Ground state of a quantum tree with four Dirichlet ends

The wires are GH, BO, EO of length 1; BC, CE, EF of length 2; AB, CD, DG, DO, GO of length 4. On each, the Hamiltonian is −d²/dx². At an end marked O, ψ = 0. At the vertices A to H, ψ is continuous and its outgoing slopes add up to zero. Bound the lowest level λ₁.

Bounds are rounded outwards (lower ones down, upper ones up), and the tabulated energies are rounded up. Gaps come from the printed bounds.

The total length is 29, and cutting AB, EF or GH would isolate a part from O, so rearrangement onto an interval with one free end gives λ₁ ≥ π²/3364 ≥ 0.00293.

The torsion function w solves −w″ = 1. Its vertex values, named after the vertices, obey Σ(own − neighbour's)/ℓ = Σℓ/2, summed over a vertex's wires, of lengths ℓ:

A − B = 8
−A + 7B − 2C = 14
−2B + 5C − D − 2E = 16
−C + 3D − G = 24
−C + 4E − F = 5
−E + F = 2
−D + 6G − 4H = 18
−2G + 2H = 1

So (A, B, C, D, E, F, G, H) = (4678, 2326, 3744, 5496, 1934, 2522, 5688, 5835)/294.

wire | ℓ | w, with x from the first end | maximum | ∫w | ∫w²
AB | 4 | 2339/147 − x²/2 | 15.91 at A | 2596/49 | 724.5
BC | 2 | 1163/147 + 1003x/294 − x²/2 | 624/49 at C | 21.313 | 231.0
CD | 4 | 624/49 + 171x/49 − x²/2 | 18.82 at x = 171/49 | 1432/21 | 1175.7
CE | 2 | 624/49 − 611x/294 − x²/2 | 624/49 at C | 979/49 | 206.0
DG | 4 | 916/49 + 106x/49 − x²/2 | 21.034 at x = 106/49 | 81.415 | 1658.7
EF | 2 | 967/147 + 2x − x²/2 | 8.578 at F | 15.823 | 125.9
GH | 1 | 948/49 + x − x²/2 | 19.85 at H | 19.680 | 387.3
BO | 1 | 1163/147 − 2179x/294 − x²/2 | 7.912 at B | 4.039 | 21.5
DO | 4 | 916/49 − 131x/49 − x²/2 | 916/49 at D | 42.721 | 574.2
EO | 1 | 967/147 − 1787x/294 − x²/2 | 6.578 at E | 3.372 | 15.0
GO | 4 | 948/49 − 139x/49 − x²/2 | 948/49 at G | 44.027 | 610.8

For a positive function, the least value of −w″/w is a lower bound (Barta), so λ₁ ≥ 1/max w ≥ 0.04754. As a trial state, w gives λ₁ ≤ ∫w/∫w² ≈ 373.54/5730.6, at most 0.06519.

Grounding one more vertex (ψ = 0 there) gives a lowest level of at most λ₂. The new torsion function peaks at 20.64 for A, 19.88 for B, 438/25 for C, 469/33 for D, 20.07 for E, 20.67 for F, 229/15 for G and 15.44 for H. With D grounded it has A = 469/33, B = 205/33, C = 84/11, E = 161/33, F = 227/33, G = 10, H = 21/2 and peaks at A, so Barta gives λ₂ ≥ 0.0703.

With more digits, the energy of w is 373.541/5730.58 ≈ 0.065184, and its variance is 29/5730.58 − 0.065184² ≈ 0.0008116. Temple's bound is 0.065184 − 0.0008116/(0.0703 − 0.065184), which leaves nothing. Each further step solves −v″ = w and replaces w by v. The table gives its energy and variance, and Temple's bound both with λ₂ ≥ 0.0703 and with λ₂ ≥ 0.101, which an exact count of levels proves.

step | upper | variance | lower, with 0.0703 | with 0.101 | smaller gap/upper | time so far
1 | 0.06519 | 0.0008116 | no bound | 0.04252 | 35% | <1 ms
2 | 0.06276 | 4.03×10⁻⁵ | 0.05741 | 0.06170 | 1.7% | 2 ms
3 | 0.0622682 | 1.08×10⁻⁵ | 0.06092 | 0.06198 | 0.46% | 3 ms
4 | 0.0621072 | 3.73×10⁻⁶ | 0.061651 | 0.062011 | 0.15% | 5 ms

With the bound on λ₂ at 1.63 times the last energy, this converges slowly. On a wire of length ℓ, a solution of energy k² is fixed by its end values, which allows an exact count. The number of levels below k² is Σ⌊kℓ/π⌋ plus the number of negative Gaussian pivots of the vertex matrix with diagonal Σ cot kℓ and off-diagonals −1/sin kℓ.

Here every kℓ is below π, so only the pivots count.

k | pivots, A to H | count
0.249 | 0.648, 4.23, 3.29, 1.51, 5.90, 1.10, 4.19, 0.00057 | 0
0.2491 | 0.647, 4.22, 3.29, 1.51, 5.89, 1.10, 4.18, −0.0015 | 1

The count alone gives 0.062001 ≤ λ₁ ≤ 0.062051. The iteration's best lower bound is sharper, so in all 0.062011 ≤ λ₁ ≤ 0.062051.